Two bosons and an impurity in a one-dimensional trap

Two identical bosons A of mass 2 and an atom B of mass 3 move on a continuous line, each in a harmonic trap with ħ = ω = 1. Pairs repel by gδ(x − x′), with g(AA) = 10 and g(AB) = 2. E is the lowest level of odd parity of the internal motion, without the centre of mass's ½.

Bounds are rounded outwards (lower ones down, upper ones up). Gaps come from the printed numbers.

In mass-scaled coordinates this is a plane oscillator, where a pair of reduced mass μ makes a δ line of strength γ = g√μ: 10√1 = 10.000 for AA and 2√(6/5) = 2.1909 for AB. Each ordering fills a wedge of angle φ, with cos²φ = 1 × (6/5)/2² = 3/10 (56.79°) for AAB and cos²φ = (6/5) × (6/5)/3² = 4/25 (66.42°) for ABA. Free levels are 2, 4, 4, 6, 6, 6, 8, 8, …, and hard cores on all three pairs give 1 + 180°/56.79° in AAB, so 2 ≤ E ≤ 4.170.

In the free state with (1, 0) quanta along and across AA, √π V = 10.000 + 2 × 2.1909 × 3/10 ≈ 11.315, so first order estimates 2 + 11.315/√π = 8.384, beyond even the hard-core value.

Weinstein weakens each line by letting it act on only n Hermite modes. With G their free resolvent, each negative eigenvalue of 1/γ + G(ε) is a level lifted above ε. Take ε = 3.39 and the mode x exp(−x²/2), which leaves 1.89 for the motion across. On one line G = Γ(−0.695)/2Γ(−0.195) = 0.35598. Between lines whose directions differ by θ, √π G = Σⱼ C(2j, j) 4⁻ʲ cos²ʲ⁻¹θ (cos²θ − 2j sin²θ)/(2j + 2 − ε):
AA and AB, θ = 56.79°: √(3/10) × [−1/1.39 − (11/20)/0.61 − (9/32)/2.61 − (351/3200)/4.61 − 0.0391/6.61 + …], so the whole series gives G = −0.54408
AB and the other AB, θ = 180° − 66.42°: −√(4/25) × [−1/1.39 − (19/25)/0.61 − (24/125)/2.61 − (122/3125)/4.61 − 0.00735/6.61 + …], so G = 0.46233.
On AA and the normalized sum of the AB modes (whose coupling to AA gains √2), 1/γ + G = [[0.10000 + 0.35598, −0.76945], [−0.76945, 0.45644 + 0.35598 + 0.46233]], with eigenvalues −0.0062 and 1.74. Of one free level under 3.39, none can stay, so E ≥ 3.39. At 3.44, [[0.514, −0.795], [−0.795, 1.352]] lifts zero of one, too few.

Rayleigh–Ritz with polynomials in each wedge's polar coordinates gives upper bounds. Gaps are relative to the shift from 2, about 1.59.
n | trial functions | lower | upper | gap | time
1 | hard cores | 3.39 | 4.17 | 49% | 40 ms
2 | 12 | 3.581 | 3.619 | 2.4% | 50 ms
4 | 40 | 3.58976 | 3.59053 | 0.048% | 50 ms
8 | 84 | 3.590435 | 3.590523 | 0.0055% | 60 ms
16 | 180 | 3.590510 | 3.590523 | 0.00082% | 0.12 s
32 | 288 | 3.5905203 | 3.5905222 | 0.00012% | 0.29 s
So 3.5905203 ≤ E ≤ 3.5905222. Eight modes give 2.340 without AA (whose trial ⟨V⟩ is 0.161) and 2.892 without AB (whose trial ⟨V⟩ is 0.287).

The same methods enclose the other low levels of this symmetry.
level | free | bounds (lower at n = 8) | all cores hard
second | 4 | [5.47383, 5.47410] | 3 + 180°/56.79° ≈ 6.170 in AAB
third | 4 | [5.61077, 5.61090] | 1 + 360°/66.42° ≈ 6.420 in ABA
fourth | 6 | [6.889658, 6.889659] | 1 + 360°/56.79° ≈ 7.339 in AAB
fifth | 6 | [7.40309, 7.40385] | 5 + 180°/56.79° ≈ 8.170 in AAB
sixth | 6 | [7.57124, 7.57164] | 3 + 360°/66.42° ≈ 8.420 in ABA

Scaling all couplings:
g(AA), g(AB) | lower at n = 16 | upper
1, 0.2 | 2.4836310 | 2.4836319
5, 1 | 3.2469321 | 3.2469413
20, 4 | 3.848721 | 3.848733
100, 20 | 4.1024737 | 4.1024805